A Delsarte–Yudin test of an eigenspace embedding of the affine polar graph VO⁻(4, 4) as a ground state of 1/(r² + 1) on S⁵⁰

N = 256 classical particles lie on the unit sphere in ℝ⁵¹, and r is the chord between two. The energy E sums 1/(r² + 1) over all 32640 pairs, and E₀ is its minimum. The candidate is the vertices of the affine polar graph VO⁻(4, 4), which is distance-regular with intersection array {51, 48; 1, 12}, projected on the eigenspace −13 of its adjacency matrix and normalized.

Bounds are rounded outwards (lower ones down, upper ones up). Unlike other decimals, differences from a bound (also as percentages) use its printed value.

A vertex has 51, 204 others at graph distances 1, 2. The eigenvalue equation for the inner products t_i at distance i reads 51t₁ = −13, 1 + 2t₁ + 48t₂ = −13t₁, so they are −13/51, 1/17. Their squares sum to 256/51 over all vertices, which confirms the dimension 256/(256/51) = 51.

With t = x·y = 1 − r²/2, a pair has f(t) = 1/(3 − 2t). The zonal polynomials of S⁵⁰ are P₁ = t, P₂ = (51t² − 1)/50, P₃ = (53t³ − 3t)/50, P₄ = (2915t⁴ − 318t² + 3)/2600, … Decimals are calculated from unrounded values, and then rounded.
t | partners n | f | P₂ | P₃ | P₄
−13/51 | 51 | 51/179 | 59/1275 | −7501/3316275 | −0.0020599
1/17 | 204 | 17/49 | −7/425 | −407/122825 | 0.00074406
So E/N = ½ Σ n f = 748221/17542. The candidate's structure factors S_k = 1 + Σ n P_k are S₁ = 0, S₂ = 0, S₃ = 13568/65025, S₄ = 1.0467, so it's a 2-design. Any configuration's S_k are sums of squares, and for h = Σ c_k P_k,
2E/N = 256c₀ − h(1) + Σ n (f − h) + Σ_(k≥1) c_k S_k.
A bound needs h ≤ f and c₁, c₂, … ≥ 0.

Interpolating f at its own −13/51, −13/51, 1/17, 1/17 gives Newton coefficients 51/179, 5202/32041, 0.11265413, 0.078168173, and h = 0.33622174 + 0.22694545 P₁ + 0.14500632 P₂ + 0.073743559 P₃. It proves E₀/N ≥ 42.64542, and misses the candidate by (c₃S₃)/2 ≈ 0.0077.

In an ideal 3-design, the 255 partners would have Σt = −1, Σt² = 205/51, Σt³ = −1. Gauss quadrature puts them at the roots of 5202t² + 1275t − 77, that is at −0.2952, 0.0501, with weights 39.91, 215.09. Let h touch f nearby. The divided differences of f at −3/10, −3/10, 1/15, 1/15 are
order 0: 5/18, 5/18, 15/43, 15/43
order 1: 25/162, 25/129, 450/1849
order 2: 125/1161, 250/1849
order 3: 1250/16641
Newton's products expand as
t + 3/10 = 3/10 + P₁
(t + 3/10)² = 559/5100 + (3/5) P₁ + (50/51) P₂
(t + 3/10)²(t − 1/15) = 341/76500 + (113/1060) P₁ + (80/153) P₂ + (50/53) P₃
So h = 0.33620992 + 0.22692809 P₁ + 0.14483088 P₂ + (62500/881973) P₃. The slack f − h = (1250/16641)(t + 3/10)²(t − 1/15)²/(3/2 − t) is nonnegative on [−1, 1). Hence E₀/N ≥ (256c₀ − h(1))/2 ≈ (256 × 0.33620992 − 116645/149769)/2, and
42.64545 ≤ E₀/N ≤ 42.65312.

These bounds differ by 0.00767, which is 3.4% of the 0.227 saved over random positions. Of the slack, 3.0% comes from t = −13/51, 0.5% from t = 1/17 and 96.5% from S₃.

Lower degrees give 42.38 (degree 1, contacts at −0.004) and 42.568 (degree 2, contacts at −1, 0.012).